Jaynes–Cummings–Hubbard model on the stacked triangular lattice at filling 1

Each site of the infinite stacked triangular lattice (triangular layers directly above one another) holds any number of photons a, and one two-level atom with lowering operator σ, so that n = a†a + σ†σ counts excitations. A site has 6 in-plane bonds and 2 interlayer bonds.
H = −Σ_in-plane K_ij − ¼ Σ_interlayer K_ij + Σ u_i, with K_ij = a_i†a_j + h.c. and u = −20(a†σ + σ†a).
Bound e, the lowest energy per site at mean density ⟨n⟩ = 1.

Bounds and percentage ranges are rounded outwards (lower ends down, upper ends up). Gaps and other percentages come from the printed numbers.

Anderson's bound writes H as a sum of overlapping cluster Hamiltonians h, each at least its lowest level. A chemical potential handles the density: replacing u by v = u + 16.1n shifts e by 16.1. Each h conserves N = Σ n, so small N can be diagonalized (levels at or near the minimum are rounded down, to certified floors). For the tail of large N, h is bounded by a sum of one-site floors, since ±K_ij ≤ n_i + n_j, and a tangent to the lower polariton, −20√n, gives u ≥ −15 − (20/3)n.
An in-plane bond has h = −K₁₂ + (2/13)(v₁ + v₂). On |σ, σ⟩, |a, σ⟩, |a, a⟩, |aσ, 0⟩, |a², 0⟩ (symmetrized) it is [322/65, −(40/13)√2, 0, 0, 0; −(40/13)√2, 322/65, −(40/13)√2, −1, 0; 0, −(40/13)√2, 322/65, 0, −2; 0, −1, 0, 322/65, −(40/13)√2; 0, 0, −2, −(40/13)√2, 322/65]. For N = 0…6 the lowest levels are 0, −1.14, −1.843, −1.829, −1.561, −1.138, −0.609. For whole n the floor is (88/195)n − 30/13 ≥ 0.44n − 30/13 on each end, so h ≥ 0.44N − 60/13, which is at least −1.5354 from N = 7 on.
An interlayer bond has 1/4 times the h of an in-plane bond.
So e ≥ −16.1 + 3 × (−1.843) − 0.4608 ≥ −22.090.

Trial states bound e from above. The best Gutzwiller product of one-site states that was found has probabilities P(0), P(1), … ≈ 0.183, 0.650, 0.151, 0.015, 0.001, <0.001, … with |⟨a⟩| = 0.72 and |⟨σ⟩| = 0.41. From its unrounded amplitudes, on-site energy −17.727 and hopping −3.4 give e ≤ −21.127. Products of clusters of 2 sites, holding 1/6 of the in-plane bonds, give −21.135. Those of 3 sites, holding 1/3 of the in-plane bonds, give −21.144.

In the table, a cluster's bonds first have equal weights within a class, each with its share of its ends. Then each u, n and bond gets its own weight. The chemical potential is optimized for every entry. Sectors up to the listed N (lower for a row's smaller clusters) are certified one by one, on symmetric states, which hold the lowest level by Perron–Frobenius. Gaps from the reweighted bounds to −21.144 are relative to T = 3.39, the size of the hopping energy in the cluster product.
clusters | sites | N ≤ | states in the largest sector | e ≥ (equal) | e ≥ (reweighted) | gap | seconds
bonds | 2, 2 | 18 | 37 | −22.090 | −22.090 | 28% | 0.1
pairs of adjacent bonds of one class | 3, 3 | 11 | 254 | −21.774 | −21.752 | 18% | 0.6
triangles + interlayer bonds | 3, 2 | 11 | 92 | −21.770 | −21.769 | 18% | 0.2
two triangles on one bond + interlayer bonds | 4, 2 | 14 | 2052 | −21.626 | −21.615 | 14% | 0.8

Once averaged over the lattice's symmetries, a state has the same ⟨n⟩, ⟨u⟩ and ⟨K⟩ throughout each class, and reweighting exploits that. The optimum of the equally weighted two triangles on one bond + interlayer bonds has these uncertified averages:
part | averages | its best share of the class's u or K
α: 2 sites of degree 2 | ⟨n⟩ = 1.00, ⟨u⟩ = −18.37 | 0.26
β: 2 sites of degree 3 | ⟨n⟩ = 1.00, ⟨u⟩ = −18.19 | 0.68
4 in-plane bonds α–β | ⟨K⟩ = 1.02 | 0.68
1 in-plane bond β–β | ⟨K⟩ = 1.03 | 0.32
γ: 2 sites of degree 1 | ⟨n⟩ = 1.00, ⟨u⟩ = −18.60 | 0.06
1 interlayer bond γ–γ | ⟨K⟩ = 1.07 | 1.00
After reweighting, ⟨u⟩ = −18.27 on sites, ⟨K⟩ = 1.02 on in-plane bonds and ⟨K⟩ = 1.17 on interlayer bonds. Leaving the weights of n, of u or of the bonds unoptimized gives −21.623, −21.626 or −21.620. With all weights free, also making equivalent sites agree on every P(n) up to n = 4 gives −21.605. Thus −21.605 ≤ e ≤ −21.144, and the Gutzwiller bound is too high by 0.50% to 15% of T.

With the hopping scaled by s, using reweighted two triangles on one bond + interlayer bonds:
s | e ≥ | Gutzwiller e ≤
1/4 | −20.074 (limited by the tail) | −20.000
1/2 | −20.345 | −20.000
3/4 | −20.868 | −20.380
5/4 | −22.516 | −22.046
3/2 | −23.517 | −23.065
2 | −25.705 (limited by the tail) | −25.291
As e is concave in s, the true hopping energy at s = 1 is at least (−25.705 + 21.144)/1 = −4.561 and at most (−21.144 + 20.345)/0.5 = −1.598.